35 particles with the Riesz repulsion 1/r⁶ in a periodic 3D cell

35 identical classical particles lie in a periodic cell of volume 35, which is the primitive cell of an fcc lattice. They and their images interact by v(r) = 1/r⁶. Enclose e₀, the least value of the energy per particle e.

Bounds are rounded outwards (lower ones down, upper ones up). Gaps come from the printed bounds.

The edges are 3.672, 3.672, 3.672, and the wave exp(2πik·x) with indices (n₁ n₂ n₃) has k² = q/26.962, where q = 3n₁² + 3n₂² + 3n₃² − 2n₁n₂ − 2n₁n₃ − 2n₂n₃. Take Ewald's split v = s + w with s = ∫ exp(−τr²) τ² dτ/Γ(3) over τ > π, and let a hat denote the Fourier transform. Then e = b + ½ Σ s(r) + ½ Σ m ŵ(k). The first sum is over a particle's partners and images, averaged over particles, and the second over k ≠ 0, with m = |Σ exp(2πik·x)|²/1225. The constant is b = [ŵ(0) − w(0)]/2 = 2.5839. Both sums are nonnegative, so e₀ ≥ 2.58.

A Bravais lattice fits if its reciprocal basis has integer indices with determinant ±35. The best found are:
basis | q | first three r (partners) | ½ Σ s | ½ Σ m ŵ | e, at most
(2 −1 2) (1 4 2) (4 2 1) | 27, 35, 35 | 1.033 (2), 1.065 (2), 1.135 (4) | 0.827 | 0.314 | 3.725
(1 0 3) (3 −1 1) (2 4 3) | 24, 35, 35 | 0.978 (2), 1.033 (2), 1.14 (2) | 1.013 | 0.358 | 3.955
(1 0 3) (3 3 1) (3 −1 0) | 24, 27, 36 | 0.932 (2), 1.08 (2), 1.095 (2) | 1.2100 | 0.3963 | 4.191
(2 0 3) (0 3 2) (3 2 0) | 27, 27, 27 | 1.001 (6), 1.388 (6), 1.442 (6) | 1.209 | 0.400 | 4.193
The best of 304 numerical descents is lower by 0.031. A particle's nearest partners average 11.3 at 1.03–1.25, 0.23 at 1.26, 0.46 at 1.28–1.30, 0.23 at 1.31, 0.29 at 1.33–1.34 and 0.11 at 1.36, and its verified energy gives e₀ ≤ 3.694.

Following Delsarte and Yudin, move a function g(x) = Σ g_k cos(2πk·x)/35 from the first sum to the second. Both stay nonnegative if g lies below s summed over images and g_k ≥ −ŵ(k), and the bound rises by [g₀ − g(0)]/2. Linear programs find g, and Taylor bounds on boxes prove the inequality. Gaps are relative to the 1.11 between b and the upper bound. Unused waves have g_k = 0, so their ½ Σ m ŵ is dropped, which is listed for the best trial on the same scale. The relaxed (dual) optimum can give an unused wave an impossible m ≤ −0.002, and the first with k² < 5.5 is named.
q up to | waves | lower bound | gap | dropped | violated | seconds
8 | 26 | 2.65 | 94% | 28% | m(2 2 1) = −0.094 | 0.2
19 | 88 | 3.016 | 61% | 27% | m(3 2 1) = −0.27 | 0.4
32 | 180 | 3.241 | 41% | 17% | m(4 4 2) = −0.077 | 1.1
64 | 536 | 3.535 | 14% | under 0.1% | m(5 5 3) = −0.24 | 2.2
96 | 964 | 3.550 | 13% | under 0.1% | m(6 6 5) = −0.044 | 17
131 | 1590 | 3.550 | 13% | under 0.1% | m(8 5 5) = −0.018 | 22
So 3.550 ≤ e₀ ≤ 3.694.

Some waves of the best certificate, with m averaged over those related by symmetry (uncertified; 0 means zero within the solvers' tolerance):
indices | number | q | k | ŵ | ŵ + g_k | m, relaxed | m, trial
(1 1 1) | 8 | 3 | 0.334 | 5.24 | 7.54 | 0 | 3×10⁻⁵
(1 1 0) | 6 | 4 | 0.385 | 4.34 | 6.30 | 0 | 9×10⁻⁶
(2 1 1) | 12 | 8 | 0.545 | 2.16 | 3.13 | 0 | 4×10⁻⁵
(2 2 1) | 24 | 11 | 0.639 | 1.33 | 1.85 | 0 | 0.0002
(2 2 2) | 8 | 12 | 0.667 | 1.14 | 1.54 | 0 | 0.00051
(2 2 0) | 6 | 16 | 0.770 | 0.617 | 0.720 | 0 | 0.00034
(3 2 2) | 24 | 19 | 0.839 | 0.396 | 0.375 | 0 | 0.0013
(3 2 1) | 24 | 20 | 0.861 | 0.342 | 0.281 | 0 | 0.0016
(3 3 2) | 24 | 24 | 0.943 | 0.193 | 0.091 | 0 | 0.011
(3 3 1) | 24 | 27 | 1.001 | 0.126 | 0.033 | 0 | 0.011
(3 3 3) | 8 | 27 | 1.001 | 0.126 | 0.048 | 0 | 0.0011
(4 2 2) | 12 | 32 | 1.089 | 0.0632 | 0 | 0.12 | 0.16
(4 3 2) | 48 | 35 | 1.139 | 0.0420 | 0 | 0.17 | 0.14
(3 3 0) | 6 | 36 | 1.156 | 0.0366 | 0 | 0.19 | 0.065
(4 3 3) | 24 | 36 | 1.156 | 0.0366 | 0 | 0.069 | 0.065
(4 3 1) | 24 | 40 | 1.218 | 0.0214 | 0 | 0.034 | 0.017
(4 4 3) | 24 | 43 | 1.263 | 0.0143 | 0.0093 | 0 | 0.0085
(4 4 2) | 24 | 44 | 1.277 | 0.0125 | 0.0049 | 0 | 0.0064
Over all waves, and from unrounded values, the trial's ½ Σ (ŵ + g_k) m is 42% of the gap, with 8% from (3 3 2), and its pairs' s − g is the rest.

The infinite fcc crystal has e = 3.613. That lies within the enclosure, so no frustration is proved.